Exactly solvable pieces for the mixed-spin (1, 3/2) Heisenberg model on the pendant-spin pyrochlore lattice, J = (1, 1)

Spins 1 (A sites) and 3/2 (B sites) sit on the infinite pyrochlore lattice with one extra site hanging from every site. Its 3D cell has eight sites (A1 to A4, B1 to B4), and A2(0,−1,0) is A2 shifted by (0,−1,0) cells. Each cell's 16 bonds form two symmetry classes:
class 1, J₁ = 1: A1–A2, A1–A2(0,−1,0), A1–A3, A1–A3(−1,0,0), A1–A4, A1–A4(0,0,1), A2–A3, A2–A3(−1,1,0), A2–A4, A2–A4(0,1,1), A3–A4, A3–A4(1,0,1) (making a connected net)
class 2, J₂ = 1: A1–B3, A2–B2, A3–B4, A4–B1 (to the pendant sites, making dimers)
H = Σ J Sᵢ·Sⱼ counts each bond once, with ħ = 1. Bound the ground-state energy per site, e.

Decimal bounds are rounded outwards (lower ones down, upper ones up). Gaps and percentages come from the printed numbers.

Let cₖ be the mean of ⟨S·S⟩ over class k. The classes have 3/2 and 1/2 bonds per site, so e = (3/2)c₁ + (1/2)c₂. An operator inequality on a small piece, averaged over its symmetry copies, constrains c₁ and c₂ in any state. Minimizing e under such constraints gives a lower bound. A piece's sites are numbered as listed, and a sum of spins shares its letter with its quantum number.

Single bonds allow −2 ≤ c₁ ≤ 1 for spins 1 and 1 and −5/2 ≤ c₂ ≤ 3/2 for spins 1 and 3/2, so e ≥ −17/4, with the optimum c = (−2, −5/2).

Stars.
(a) On the four-arm star {A1, A2, A3, A4, B3}, K = S₂+S₃+S₄+S₅ and T = S₁+K give S₁·K = (1/2)T(T+1) − (1/2)K(K+1) − 1, with minimum −11/2 at (K, T) = (9/2, 7/2) (next −9/2 at (7/2, 5/2), then −7/2 at (5/2, 3/2)). Its bonds 1–2, 1–3, 1–4 (class 1) and 1–5 (class 2) give 3c₁ + c₂ ≥ −11/2, which the last optimum's −17/2 violates.
By (a), e = (1/2)(3c₁ + c₂) ≥ −11/4, now at c = (−1, −5/2).

Simplices.
(b) On the tetrahedron {A1, A2, A3, A4}, T = S₁+S₂+S₃+S₄ gives S₁·S₂ + S₁·S₃ + S₁·S₄ + S₂·S₃ + S₂·S₄ + S₃·S₄ = (1/2)T(T+1) − 4, with minimum −4 at T = 0 (next −3 at 1, then −1 at 2). Its six bonds of class 1 give 6c₁ ≥ −4, which the last optimum's −6 violates.
By c₂ ≥ −5/2 and (b), e = (1/2)c₂ + (1/4)(6c₁) ≥ −5/4 − 1 = −9/4, now at c = (−2/3, −5/2).

Complete multipartite pieces.
(c) On the square {A1, A2, A3, A4} (opposite corners first), K = S₁+S₂, L = S₃+S₄ and T = K+L give K·L = (1/2)T(T+1) − (1/2)L(L+1) − (1/2)K(K+1), with minimum −6 at (K, L, T) = (2, 2, 0) (next −5 at (2, 2, 1)). Its four bonds of class 1 give 4c₁ ≥ −6, which the last optimum's −8/3 satisfies.
They gain nothing, as c = (−2/3, −5/2) still satisfies the one inequality kept for these pieces.

Pieces with weighted inner bonds.
(d) On the 5-site piece {A1, B3, A2, A3, A4}, K = S₃+S₄+S₅, L = S₂+K and T = S₁+L give 2S₁·L + S₃·S₄ + S₃·S₅ + S₄·S₅ = T(T+1) − L(L+1) + (1/2)K(K+1) − 5, with minimum −9 at (K, L, T) = (1, 5/2, 3/2) and (2, 7/2, 5/2) (next −8 at (0, 3/2, 1/2) and (3, 9/2, 7/2)). Its bonds 1–3, 1–4, 1–5, 3–4, 3–5, 4–5 (class 1) and 1–2 (class 2), counted with their weights, give 9c₁ + 2c₂ ≥ −9, which the last optimum's −11 violates.
By c₂ ≥ −5/2 and (d), e = (1/6)c₂ + (1/6)(9c₁ + 2c₂) ≥ −5/12 − 3/2 = −23/12, now at c = (−4/9, −5/2).

Trial states give upper bounds.
Put A3, A4, B2 and B3 down and A1, A2, B1 and B4 up in every cell. Then 8 of 12 and 4 of 4 bonds are antiparallel, so c = (−1/3, −3/2) and e ≤ −5/4 = −1.25.
On each antiparallel bond, with i up and j down, now apply exp(−2iθ SˣᵢSʸⱼ), and write s = sin θ, u = cos θ. These gates commute, and a partner of spin S shortens a site's mean spin by u^(2S). Summing 2S over a site's partners gives m = 11 (A1, A2, A3, A4) and 2 (B1, B2, B3, B4). With g = uᵐ⁻¹, a gated bond's ⟨S·S⟩ is multiplied by gᵢgⱼ + s(gᵢ + gⱼ), and any other's by u^(2S) for each partner that its ends don't share:
  c₁ = (1/3)u¹⁴ − (2/3)u²⁰ − (4/3)su¹⁰
  c₂ = −(3/2)u¹¹ − (3/2)su − (3/2)su¹⁰
At s = 0.15, c ≈ (−0.4252, −1.7468) and e ≤ −1.5112.
Or isolate the bonds {A1, B3}, {A2, B2}, {A3, B4} and {A4, B1}, repeated in every cell. Rotation-averaged ground states make all other bonds vanish. So e ≤ (−4 × 5/2)/8 = −5/4 = −1.25.

Each row keeps the pieces above it, except in the last column. Gaps run from the exact fractions above to the −1.5112 of the gated state, relative to its magnitude.
pieces added | inequalities kept for these pieces (the strongest for each left side) | e ≥ | gap | e ≥ from these and single bonds
single bonds | 4 | −4.2500 | 181% | −4.2500
stars | 5 | −2.7500 | 82% | −2.7500
simplices | 1 | −2.2500 | 49% | −2.2500
complete multipartite pieces | 1 | −2.2500 | 49% | −3.5000
pieces with weighted inner bonds | 20 | −1.9167 | 27% | −1.9167
The last column also rests on:
  for complete multipartite pieces, e = (1/2)c₂ + (3/8)(4c₁) ≥ −5/4 − 9/4 = −7/2
Of the inequalities kept in all rows together, 23 aren't printed above, as no bound in the table needs them.

So −1.9167 ≤ e ≤ −1.5112. The gated state leaves slack 0.7532 in c₂ ≥ −5/2 and 1.6796 in (d). Multiplied by 1/6 and 1/6, that is 31% and 69% of the gap of 0.4055. With e ≤ −1.5112, the inequalities above force −0.667 ≤ c₁ ≤ −0.174; c₂ ≤ −1.022.

Varying J₂ alone also uses:
  18c₁ ≥ −10, from weights 2 (1–2, 1–3, 1–4, 1–5, 1–6, 1–7) and 1 (2–3, 2–4, 3–4, 5–6, 5–7, 6–7) on the 7-site piece {A1, A2, A3, A4, A2(0,−1,0), A3(−1,0,0), A4(0,0,1)}
  18c₁ + 2c₂ ≥ −13, from weights 2 (1–2, 1–3, 1–4, 1–5, 1–6, 1–7, 1–8) and 1 (3–4, 3–5, 4–5, 6–7, 6–8, 7–8) on the 8-site piece {A1, B3, A2, A3, A4, A2(0,−1,0), A3(−1,0,0), A4(0,0,1)}
The bound is then a broken line:
J₂ | optimal c | e ≥
0 to 1/3 | (−5/9, −3/2) | −5/6 − (3/4)J₂
1/3 to 2 | (−4/9, −5/2) | −2/3 − (5/4)J₂